Casimir bounds for spins 5/2 on a polyhedron of 14 triangles and 1 quadrilateral

All 10 sites have spin s = 5/2. H = Σ J Sᵢ·Sⱼ over 23 bonds:
J = 1 on the path 1–2–…–10, 1–4, 1–10, 2–7, 2–9, 2–10, 3–7, 4–7, 4–10, 5–7, 5–10, 6–8, 6–10, 7–9, 8–10
Bound E₀, the lowest of its 6.0×10⁷ energies, by splitting H into solvable pieces.

Bounds are rounded outwards (lower ones down, upper ones up). Gaps, the slack and its shares come from the printed numbers.

If H is a sum of pieces, E₀ is at least the sum of their lowest eigenvalues. S(A) sums the spins on the sites A, so S(A)² = Σ s(s+1) + 2Σ Sᵢ·Sⱼ. Two such spins of sizes a and b, coupled to c (written a ⊗ b → c), have S(A)·S(B) = [c(c+1) − a(a+1) − b(b+1)]/2. Images are under the 4 symmetries generated by (1 3)(7 10) and (2 4)(5 9)(6 8).

Minimizing each bond, E₀ ≥ −23×(5/2)×(5/2 + 1) = −201.25. That would need S₇·S(2…6,8,9) = −7×8.75 = −61.25, below its minimum −46.25.

A star is a site with some of its neighbours. A linear program shares the couplings among stars:
  0.5 S₇·S(2…6,8,9) ≥ −0.5×(5/2)×(35/2 + 1) = −23.125; likewise S₁₀·S(1,2,4,5,6,8,9)
  0.5 S₂·S(1,3,7,9,10) ≥ −0.5×(5/2)×(25/2 + 1) = −16.875; likewise S₄·S(1,3,5,7,10)
  0.5 S₅·S(4,6,7,10) ≥ −0.5×(5/2)×(10 + 1) = −13.75; likewise S₉·S(2,7,8,10)
  0.5 S₆·S(5,7,8,10) ≥ −0.5×(5/2)×(10 + 1) = −13.75; likewise S₈·S(6,7,9,10)
  0.5 S₁·S(2,4,10) ≥ −0.5×(5/2)×(15/2 + 1) = −10.625; likewise S₃·S(2,4,7)
Pairs in several pieces get their full J: 2×0.5 = 1 on 1–2, 1–10, 2–7, 2–9, 5–6, 5–7, 6–7, 6–8 (and pairs equivalent by symmetry). So E₀ ≥ −2×23.125 − 2×16.875 − 2×13.75 − 2×13.75 − 2×10.625 = −156.25. No weights do better: ⟨Sᵢ·Sⱼ⟩ = −6.25 on 1–2, 1–4, 2–3, 2–7, 2–10, 3–4, 4–7, 4–10, 5–6, 5–7, 5–10, 6–7, 6–10, 7–8, 7–9, 8–9, 8–10, 9–10; −8.75 on 1–10, 2–9, 3–7, 4–5, 6–8 obeys all such inequalities at this energy. But it makes S(1,2,10)² = 26.25 + 2×(−2×6.25 − 8.75) = −16.25, below its minimum 0.75.

Adding triangles:
  0.5 S₁·S(2,4) ≥ −0.5×(5/2)×(5 + 1) = −7.5; likewise S₃·S(2,4)
  0.25 S(1,2,10)² ≥ 0.25×(1/2)×(3/2) = 0.1875; likewise S(1,4,10)², S(2,3,7)² and S(3,4,7)²
  0.25 S(2,7,9)² ≥ 0.25×(1/2)×(3/2) = 0.1875; likewise S(2,9,10)², S(4,5,7)² and S(4,5,10)²
  0.25 S(5,6,7)² ≥ 0.25×(1/2)×(3/2) = 0.1875; likewise S(5,6,10)², S(7,8,9)² and S(8,9,10)²
  0.25 S(6,7,8)² ≥ 0.25×(1/2)×(3/2) = 0.1875; likewise S(6,8,10)²
Pairs in several pieces get their full J: 2×0.5 = 1 on 1–2, 1–10, 2–7, 2–9, 5–6, 5–7, 6–7, 6–8 (and pairs equivalent by symmetry). Subtract the squares' s(s+1) terms, 10.5×8.75 = 91.875. So E₀ ≥ −2×7.5 + 4×0.1875 + 4×0.1875 + 4×0.1875 + 2×0.1875 − 91.875 = −104.25. Bicliques such as S(7,10)·S(2,4,5,6,8,9) gain nothing.

Any state's mean energy bounds E₀ from above. A collinear state with 2, 4, 5, 8 down frustrates 1–10, 3–7, 4–5, 6–7, 6–10, 7–9, 9–10 and gives −16×6.25 + 7×6.25 = −56.25. In a coupled state Sᵢ acts as gᵢS(A) (projection theorem), with g = 1 at first. Joining A to B adds the energy K times the product S(A)·S(B), where K = Σ J gᵢgⱼ over the bonds between them:
  Align S(1,3) to 5: g = 1/2.
  Align S(2,4) to 5: g = 1/2.
  Align S(5,8) to 5: g = 1/2.
  Align S(6,9) to 5: g = 1/2.
  Align S(7,10) to 5: g = 1/2.
  S(5,8) with S(6,9), 5 ⊗ 5 → 4: product (20 − 30 − 30)/2 = −20, K = 3×1×(1/2)×(1/2) = 0.75, energy −15; g scales by 1/2 and 1/2.
  S(5,6,8,9) with S(7,10), 4 ⊗ 5 → 1: product (2 − 20 − 30)/2 = −24, K = 8×1×(1/4)×(1/2) = 1, energy −24; g scales by (20 − 24)/2 = −2 and 3.
  S(1,3) with S(5…10), 5 ⊗ 1 → 6: product (42 − 30 − 2)/2 = 5, K = 2×1×(1/2)×(3/2) = 1.5, energy 7.5; g scales by (30 + 5)/42 = 5/6 and 1/6.
  S(1,3,5…10) with S(2,4), 6 ⊗ 5 → 1: product (2 − 42 − 30)/2 = −35, K = 4×1×(5/12)×(1/2) + 2×1×(−1/12)×(1/2) + 4×1×(1/4)×(1/2) = 1.25, energy −43.75.
So E₀ ≤ −15 − 24 + 7.5 − 43.75 = −75.25, with S = 1.

method | certified E₀ | relative gap to −80.853
23 bonds | ≥ −201.250 | 149%
+ 344 stars | ≥ −156.250 | 93%
+ 14 triangles | ≥ −104.250 | 29%
+ 83 bicliques | ≥ −104.250 | 29%
+ mixtures of S(A)², S(B)², S(A)·S(B) (0.7 s) | ≥ −85.849 | 6.2%
SDP, ⟨O†O⟩ ≥ 0 for O linear in the spins (19 moments, <0.1 s) | ≥ −99.442 | 23%
SDP, O quadratic (344 moments, 0.3 s) | ≥ −82.914 | 2.5%
collinear | ≤ −56.250 | 30%
coupled | ≤ −75.250 | 6.9%
matrix-product state (80 multiplets kept, S = 3, 8 s) | ≤ −80.853 | 0

Uncertified ⟨Sᵢ·Sⱼ⟩, averaged over images, in the matrix-product state (coupled state in brackets): −6.37 (−7.29) on 1–2, −0.36 (3.75) on 1–10, −2.59 (−4.38) on 2–7, −2.78 (1.46) on 2–9, −2.93 (−5.00) on 5–6, −4.06 (−3.00) on 5–7, −3.23 (−3.00) on 6–7, −3.70 (−5.00) on 6–8. The last split's slack, −80.853 + 104.25 = 23.397, divides among its pieces by how far their means in that state (from unrounded correlations) exceed their minima:
piece | mean | minimum | share with images
0.25 S(1,2,10)² | 1.9 | 0.1875 | 29%
0.25 S(2,7,9)² | 1.85 | 0.1875 | 28%
0.25 S(5,6,7)² | 1.45 | 0.1875 | 22%
0.25 S(6,7,8)² | 1.5 | 0.1875 | 11%
0.5 S₁·S(2,4) | −6.37 | −7.5 | 10%